The saturation field of the spin-3/2 Heisenberg chain with single-ion anisotropy and biquadratic exchange

Each site n ∈ ℤ has a spin Sₙ of length 3/2 (ħ = 1), and

H = H₀ − h Sᶻ_total, with H₀ = Σₙ [Sₙ·Sₙ₊₁ + 2 (Sᶻₙ)² + 0.1 (Sₙ·Sₙ₊₁)²].

Bracket h_sat, the least h at which the polarized state is a ground state.

Upper bounds are rounded up, after adding a tiny safety margin.

The polarized state has ⟨H₀⟩ = 9/4 + 2 × 9/4 + 0.1 × 81/16 = 7.25625 per site. A magnon (one spin lowered by a step) of momentum k costs h + T(k), with T(k) = −7.45 + 3.45 cos k.

With u = cos k, h + T = h + 3.45u − 7.45. This is h − 4 at k = 0 and h − 10.9 at k = π. Over all k, the largest root in h occurs at k = π. Below it a magnon lowers the energy, so h_sat ≥ h₁ = 10.9, where h + T = 3.45(u + 1).

From above, H is the sum of the translates of

K = S₁·S₂ + (Sᶻ₁)² + (Sᶻ₂)² + (1/10) (S₁·S₂)² − h[(1/2) (Sᶻ₁ + Sᶻ₂)],

whose polarized state lies below all its states with 1, 2, 3 and 4 magnons beyond h ≈ 10.90000, 7.761, 5.626 and 3.880 respectively (no larger number needs more than the highest of these), so h_sat ≤ 10.90001.

So 10.9 ≤ h_sat ≤ 10.90001, which is within 0.00001 of h₁.

With coupling g on (Sₙ·Sₙ₊₁)², the cluster S₁…S₄ confirms each h₁ as h_sat to 0.00001:

g | h₁ | reached at
0.05 | 10.45 | k = π
0.15 | 11.35 | k = π
0.2 | 11.8 | k = π
0.3 | 12.7 | k = π
0.4 | 13.6 | k = π